Two unequal rooms joined by one door

The hard box 0 < x < 4, 0 < y < 3 has a thin hard wall at x = 3, open for 1 < y < 2. Bound the lowest levels of the continuum −∇².

Bounds, including those on the lowest level's shift, are rounded outwards (lower ones down, upper ones up). Gaps, percentages and the shift come from the printed numbers.

Without the wall, the first levels are 25π²/144 = 1.713 and 13π²/36 = 3.564. With the door shut, the first is 2π²/9 = 2.1932. At energy E, the mode sin qy with q = mπ/3 has κ = √(q² − E), and with unit value at the wall and zero at both ends, its slope drops there by D = κ(coth 3κ + coth κ).

Weinstein's method lowers the levels by relaxing ψ = 0 on the wall to the single condition ∫gψ dy = 0. Take g = 1 on (0, 0.75), 4 on (0.75, 1), 4 on (2, 2.25) and 1 on (2.25, 3), so that G = ∫g sin qy dy = [1 + 3 cos(3q/4) − 4 cos(q) + 4 cos(2q) − 3 cos(9q/4) − cos(3q)]/q. At E = 2.07:

m | κ | D | G | G²/D ≤
1 | 0.9866i | −4.715 | 2.1416 | −0.9727
3 | 2.7928 | 5.6066 | 1.8326 | 0.5991
5 | 5.034 | 10.07 | −1.1923 | 0.1412
7 | 7.188 | 14.38 | 0.306 | 0.0066
9 | 9.314 | 18.63 | 1.511 | 0.1226
11 | 11.43 | 22.86 | −0.542 | 0.0129
13 | 13.537 | 27.07 | −0.459 | 0.0078
15 | 15.64 | 31.28 | 0.907 | 0.0263
17 | 17.744 | 35.49 | 0.126 | 0.0005
19 | 19.845 | 39.69 | −0.314 | 0.0025

The modes that the table skips have G = 0. The later terms add at most 0.0110, for a total of at most −0.0422. A negative total means that the constraint removes the one level below E, so λ₁ ≥ 2.07. From above, let ψ solve −∇²ψ = Eψ in each room. Across the door it is piecewise linear, with 0 at the ends and 1 at 1.5. Its transform is F = [−2 sin(q) + 4 sin(3q/2) − 2 sin(2q)]/q². At E = 2.12:

m | κ | D | F | F²D ≤
1 | 1.01162i | −8.809 | 0.4887 | −2.103
3 | 2.784 | 5.589 | −0.4053 | 0.919
5 | 5.029 | 10.06 | 0.2723 | 0.746
7 | 7.184 | 14.37 | −0.139 | 0.278
9 | 9.312 | 18.62 | 0.045 | 0.038
11 | 11.427 | 22.85 | −0.004 | 0.001
13 | 13.535 | 27.07 | 0.003 | 0.001
15 | 15.64 | 31.28 | −0.016 | 0.009
17 | 17.743 | 35.49 | 0.0236 | 0.020
19 | 19.843 | 39.69 | −0.019 | 0.015

The modes that the table skips have F = 0. The later terms add at most 0.021, for a total of at most −0.055. This has the sign of ∫|∇ψ|² − Eψ², so λ₁ ≤ 2.12. With several functions of each kind the sums become matrices, whose negative eigenvalues count the levels. The first row below starts afresh, with a constant g on each piece of wall and a single hat function in each door, and later rows subdivide these, most finely near the wall's tips.

functions g, ψ | λ₁ | λ₂ | λ₃ | λ₄ | λ₁'s gap/shift | time
2, 1 | 2.020 to 2.119 | 4.49 to 5.09 | 5.452 to 5.484 | 7.17 to 8.33 | 96% | 0.1 s
6, 3 | 2.076 to 2.103 | 4.83 to 4.99 | 5.467 to 5.475 | 7.67 to 8.03 | 26% | 0.1 s
12, 7 | 2.0861 to 2.0926 | 4.892 to 4.932 | 5.469 to 5.472 | 7.806 to 7.896 | 6.3% | 0.2 s
26, 17 | 2.08905 to 2.08955 | 4.910 to 4.914 | 5.470 to 5.471 | 7.846 to 7.854 | 0.48% | 0.3 s

The shift of λ₁ from the shut room is 0.1036 to 0.1042, and the table divides by the first. That is 22% of what removing the wall would give, with 33% of it open.